A particle in a heptomino

· · A · ·
· · B · ·
C D E F G

A to G are unit squares. Bound the lowest eigenvalue λ of the continuum −∇² in the lettered region, with ψ = 0 on its walls. Is the five-point finite-difference eigenvalue a bound here?

Bounds are rounded outwards (lower ones down, upper ones up). Gaps and percentages come from the printed bounds.

Enlarging the region lowers λ, so the enclosing 5×3 box gives λ ≥ π²(1/25 + 1/9) ≥ 1.491. Rounding it into a disc of the same area 7 also lowers it (Faber–Krahn), so λ ≥ 2.4048²π/7 ≥ 2.595. Along a wall-to-wall chord of length ℓ, the kinetic energy is at least π²/ℓ² per unit probability. Summed over the axis-parallel chords through a point, 1/ℓ² is 1/25 + 1/9 = 34/225 in E; 1/25 + 1 = 26/25 in C, D, F and G; 1/9 + 1 = 10/9 in A and B. So λ ≥ 34π²/225 ≥ 1.491.

The inscribed 5×1 rectangle CDEFG gives λ ≤ 26π²/25 ≤ 10.27. A better trial state mixes the normalized ground states of two rectangles, each extended by zero: u₁ on CDEFG (5×1, level 10.27) and u₂ on ABE (1×3, level 10.97). Where they overlap, (∫uᵢuⱼ, ∫∇uᵢ·∇uⱼ) is (0.202, 0.302) for u₁u₂. These are rounded to the safe side, and ψ = 5u₁ + 4u₂ has ∫ψ² ≥ 49.08 and ∫|∇ψ|² ≤ 444.35, so λ ≤ 9.054.

Hersch's method gives each shared edge its own number p, and adds p∫ψ² over that edge to the energy on one side and −p∫ψ² on the other, which changes nothing in total. Each square then separates into intervals with these Robin coefficients at their ends (∞ at walls), and λ is at least the lowest square's level. The table gives each interval's two coefficients and its ground state, with rounded constants and coordinates measured within the square, and adds up the exact levels, each rounded down.

square | x ends: ground state | y ends: ground state | level ≥
A | (∞, ∞): sin(πx) | (−1.7, ∞): sinh(1.55(1−y)) | 9.86 − 2.42 = 7.44
B | (∞, ∞): sin(πx) | (−1.6, 1.7): sinh(1.60(1−y) + 1.7) | 9.86 − 2.55 = 7.31
C | (∞, −1.7): sinh(1.55x) | (∞, ∞): sin(πy) | −2.42 + 9.86 = 7.44
D | (1.7, −1.6): sinh(1.60x + 1.7) | (∞, ∞): sin(πy) | −2.55 + 9.86 = 7.31
E | (1.6, 1.6): cos(1.58x − 0.79) | (∞, 1.6): sin(2.20y) | 2.50 + 4.83 = 7.33
F | (−1.6, 1.7): sinh(1.60(1−x) + 1.7) | (∞, ∞): sin(πy) | −2.55 + 9.86 = 7.31
G | (−1.7, ∞): sinh(1.55(1−x)) | (∞, ∞): sin(πy) | −2.42 + 9.86 = 7.44

Hence λ ≥ 7.31, set by B, D and F. Subdividing tightens this. Each row below uses the optimal p on its grid for the lower bound, and Rayleigh–Ritz with piecewise biquadratic functions for the upper one. Graded parts grow as 1:3:5:… from both ends.

parts per side | numbers p | functions | lower | upper | gap/upper | time
1 | 6 | 13 | 7.33 | 8.20 | 11% | 7 ms
2 equal | 40 | 81 | 7.43 | 8.07 | 7.9% | 10 ms
4 equal | 192 | 385 | 7.68 | 7.99 | 3.9% | 30 ms
8 equal | 832 | 1665 | 7.82 | 7.97 | 1.9% | 80 ms
8 graded | 832 | 1665 | 7.889 | 7.955 | 0.83% | 80 ms
16 graded | 3456 | 6913 | 7.932 | 7.952 | 0.25% | 0.4 s

The certificate's 7.31 closes 88% of the gap between Faber–Krahn's 2.595 and the upper bound 7.952.

On a box, the five-point Laplacian always underestimates λ. On this region it gives, in floating point:

spacing | inner points | eigenvalue | verdict
1/2 | 13 | 7.596 | too low
1/3 | 40 | 7.979 | too high
1/4 | 81 | 8.050 | too high
1/6 | 205 | 8.056 | too high
1/8 | 385 | 8.039 | too high
1/12 | 913 | 8.013 | too high
1/16 | 1665 | 7.997 | too high
1/24 | 3841 | 7.981 | too high

It errs on both sides, so it is no bound of either kind.